Weighted clusters for the spin-1/2 Heisenberg model in a field on the bilayer square lattice, J = (1, 0.3), h = 1.5

Spins 1/2 sit on the infinite bilayer square lattice. Its 2D cell has two sites (A1, A2), and A1(1,0) is A1 shifted by (1,0) cells. Each cell's five bonds form two symmetry classes:
class 1, J₁ = 1: A1–A1(1,0), A1–A1(0,1), A2–A2(1,0), A2–A2(0,1) (in a layer, making separate nets)
class 2, J₂ = 0.3: A1–A2 (rungs, making dimers)
H = Σ J Sᵢ·Sⱼ − h Σ Sᶻᵢ counts each bond once, with h = 1.5 and ħ = 1. Bound the ground-state energy per site, e.

Bounds are rounded outwards (lower ones down, upper ones up). Unless stated otherwise, gaps and percentages come from the printed numbers.

Let c₁, c₂ be the means of ⟨S·S⟩ over each class and m that of ⟨Sᶻ⟩ over the sites. Then e = 2c₁ + 0.15 c₂ − 1.5 m. Let each bond take the field (15/43)|J| from each end. One bond splits by its total Sᶻ, with levels −0.75, 0.25, −17/172, 103/172 in class 1; −0.225, 0.075, −51/1720, 309/1720 in class 2. Term by term, e ≥ −2 × 0.75 − (1/2) × 0.225 = −1.6125.

Any state bounds e from above. These repeat a unit along the given cell vectors, perhaps with commuting or disjoint gates on top, so that interval arithmetic can evaluate them on the infinite lattice.
optimized unit | repeated by | e ≤
four unentangled spins | (1,1) (1,−1) | −0.6683
four spins with 10 commuting gates exp(−iθSᶻSᶻ), one a bond, in local axes | (1,1) (1,−1) | −0.7698
two 12-site clusters | (4,0) (1,3) | −0.7493
one 16-site cluster joined by four 4-site gates | (2,−2) (1,3) | −0.7782

For Anderson's cluster bound, spread one cell's total couplings, 4 for c₁, 0.3 for c₂ and −3 for m, over the matching terms in a cluster, to make an operator W. Averaged over its symmetry copies, ⟨W⟩ = 2e in the ground state, so e ≥ λ/2 for its lowest eigenvalue λ. The weights can be tuned, and other terms added with weights that cancel over equivalent places, since neither changes that average. These are six of 43 clusters tried with tuned weights, each the best trade-off of bound and simplicity in its size range, except III, picked as a weaker contrast:
I, A1 with four of its five neighbours: A1, A1(−1,0), A1(0,1), A1(0,−1), A2
II, A1 with its five neighbours: A1, A2, A1(1,0), A1(−1,0), A1(0,1), A1(0,−1)
III, a class-1 square with four of its twelve neighbours: A1, A1(1,0), A1(1,1), A1(0,1), A2, A2(1,0), A2(0,1), A2(1,1)
IV, A1 with its five neighbours and three further sites: A1, A1(−1,0), A1(1,0), A1(0,1), A1(0,−1), A2, A2(−1,0), A1(−1,1), A1(−1,−1)
V, A1 with its five neighbours and six further sites: A1, A1(−1,0), A1(1,0), A1(0,1), A1(0,−1), A2, A1(−1,1), A1(−1,−1), A1(1,1), A1(1,−1), A2(0,1), A2(0,−1)
VI, A1 with its five neighbours and eight further sites: A1, A1(−1,0), A1(1,0), A1(0,1), A1(0,−1), A2, A2(−1,0), A1(−1,1), A1(−1,−1), A1(1,1), A1(1,−1), A2(0,1), A2(0,−1), A1(−2,0)

The table has certified lower bounds on e, with the number of free weights in brackets. The gap is from a row's best bound to the best trial state's energy, relative to that energy's magnitude, 0.7782.
cluster | sites | bonds by class | equal weights | tuned weights | added pair terms | added three-site terms | gap | seconds
I | 5 | 3+1 | −1.3062 | −0.9516 (4) | −0.9516 (8) | −0.9516 (14) | 22% | 0.2
II | 6 | 4+1 | −1.2770 | −0.8805 (2) | none free | none free | 13% | 0.6
III | 8 | 8+4 | −1.0042 | none free | none free | none free | 29% | 0.6
IV | 9 | 9+2 | −0.9935 | −0.8689 (12) | −0.8482 (44) | −0.8362 (178) | 7.5% | 18
V | 12 | 14+3 | −0.9613 | −0.8541 (10) | −0.8337 (40) | −0.8275 (198)* | 6.3% | 49
VI | 14 | 16+4 | −1.0131 | −0.8439 (20) | not run | not run | 8.4% | 22
A * marks a search that stopped early. On V, tuned weights close 59% of the gap from −0.9613, added pair terms 11% and added three-site terms 3.4%. The 6 sites of II beat the 8 of III by 0.1237.

Number the sites of V from 1 to 12. Each row's terms share its weight evenly.
for | terms | equal weight | mean in a ground state of that W | tuned weight
c₁ | 1–2, 1–3 | 4/7 | −0.339 | 1.41
c₁ | 1–4, 1–5 | 4/7 | −0.340 | 1.44
c₁ | 2–7, 2–8, 3–9, 3–10 | 8/7 | −0.423 | 0.53
c₁ | 4–7, 4–9, 5–8, 5–10 | 8/7 | −0.414 | 0.57
c₁ | 6–11, 6–12 | 4/7 | −0.491 | 0.05
c₂ | 1–6 | 0.1 | −0.132 | 0.23
c₂ | 4–11, 5–12 | 0.2 | −0.169 | 0.07
m | 1 | −0.25 | 0.219 | −1.2
m | 2, 3 | −0.5 | −0.182 | −0.64
m | 4, 5 | −0.5 | −0.196 | −0.69
m | 6 | −0.25 | −0.193 | −0.07
m | 7, 8, 9, 10 | −1 | 0.264 | −0.37
m | 11, 12 | −0.5 | 0.338 | −0.03
Equal weights let m be −0.196 on site 4 but 0.338 on the equivalent site 11. Tuning gives these two terms the weights −0.35 and −0.015, and both means become 0.121 in a mixture of the tuned W's lowest states. For total Sᶻ = −1, 0, 1, 2, 3, W's lowest levels are −1.6404, −1.6921, −1.7083, −1.7078, −1.6774, and no other sector goes below the least of them. With these rounded weights, interval Cholesky factorization proves W ≥ −1.7084, so e ≥ −0.8542. The table's −0.8541 comes from a separate certificate, with the weights tuned to seven decimals.

That optimum still tells apart operators that the lattice makes equivalent. Added terms equalize the sets (a), (b) and (c) in turn, each the best of up to four tried, using eight of the 30 further free weights.
set | added terms | mean just before its turn | weight
(a) | SˣSˣ + SʸSʸ on 1–11, 1–12 | 0.142 | −0.365
(a) | SˣSˣ + SʸSʸ on 2–6, 3–6 | 0.196 | 0.085
(a) | SˣSˣ + SʸSʸ on 4–6, 5–6 | 0.196 | 0.083
(a) | SˣSˣ + SʸSʸ on 7–11, 8–12, 9–11, 10–12 | 0.206 | 0.197
(b) | SˣSˣ + SʸSʸ on 1–7, 1–8, 1–9, 1–10 | 0.176 | −0.421
(b) | SˣSˣ + SʸSʸ on 2–4, 2–5, 3–4, 3–5 | 0.205 | 0.421
(c) | SˣSˣ + SʸSʸ on 1–2, 1–3 | −0.250 | 0.463
(c) | SˣSˣ + SʸSʸ on 1–4, 1–5 | −0.250 | 0.501
(c) | SˣSˣ + SʸSʸ on 2–7, 2–8, 3–9, 3–10 | −0.260 | −0.388
(c) | SˣSˣ + SʸSʸ on 4–7, 4–9, 5–8, 5–10 | −0.260 | −0.488
(c) | SˣSˣ + SʸSʸ on 6–11, 6–12 | −0.272 | −0.088
The 13 earlier weights are now 1.324, 1.302, 0.62, 0.689, 0.065, 0.278, 0.022, −1.306, −0.609, −0.621, −0.064, −0.37, −0.03. With this rounding, W ≥ −1.6814, so e ≥ −0.8407, a gain of 0.0135. With unrounded weights, the three steps bring 53.4%, 24.2% and 22.4% of the gain. The table's −0.8337 comes from a separate certificate, with all 40 free weights tuned to seven decimals.

The best lower bound is the table's entry for V with added three-site terms, whose certificate isn't printed. So −0.8275 ≤ e ≤ −0.7782, which is 0.1099 to 0.1592 below the unentangled state's −0.6683. Diagonalizing 16 sites with periods (2,2) (2,−2) gives an uncertified −0.8227.
uncertified mean | optimum of cluster V | best trial state | difference × coefficient in e
c₁ | −0.3026 | −0.2744 | 0.0564
c₂ | −0.1796 | −0.1721 | 0.0011
m | 0.1299 | 0.1358 | −0.0089
The last column adds up to 0.0486, which differs from cluster V's gap of 0.0493 as its optimum's means are only approximate.

Retuning cluster V, without added terms, at other values of h gives these bounds, beside its uncertified means:
h | e ≥ | c₁ | c₂ | m
0 | −0.7693 | −0.37 | −0.20 | 0.00
0.5 | −0.7781 | −0.36 | −0.20 | 0.04
1 | −0.8059 | −0.35 | −0.20 | 0.08
2 | −0.9276 | −0.28 | −0.18 | 0.17
2.5 | −1.0235 | −0.22 | −0.14 | 0.22
3.5 | −1.3021 | −0.06 | −0.04 | 0.33
Used as a trial state at another h, the original ground state has energy e + (−m)(h − 1.5), which can't be below that row's bound. Since e ≤ −0.7782, h = 2.5 gives m ≤ (−1.0235 + 0.7782)/(−1) ≤ 0.246 and h = 0 gives m ≥ (−0.7693 + 0.7782)/1.5 ≥ 0.005.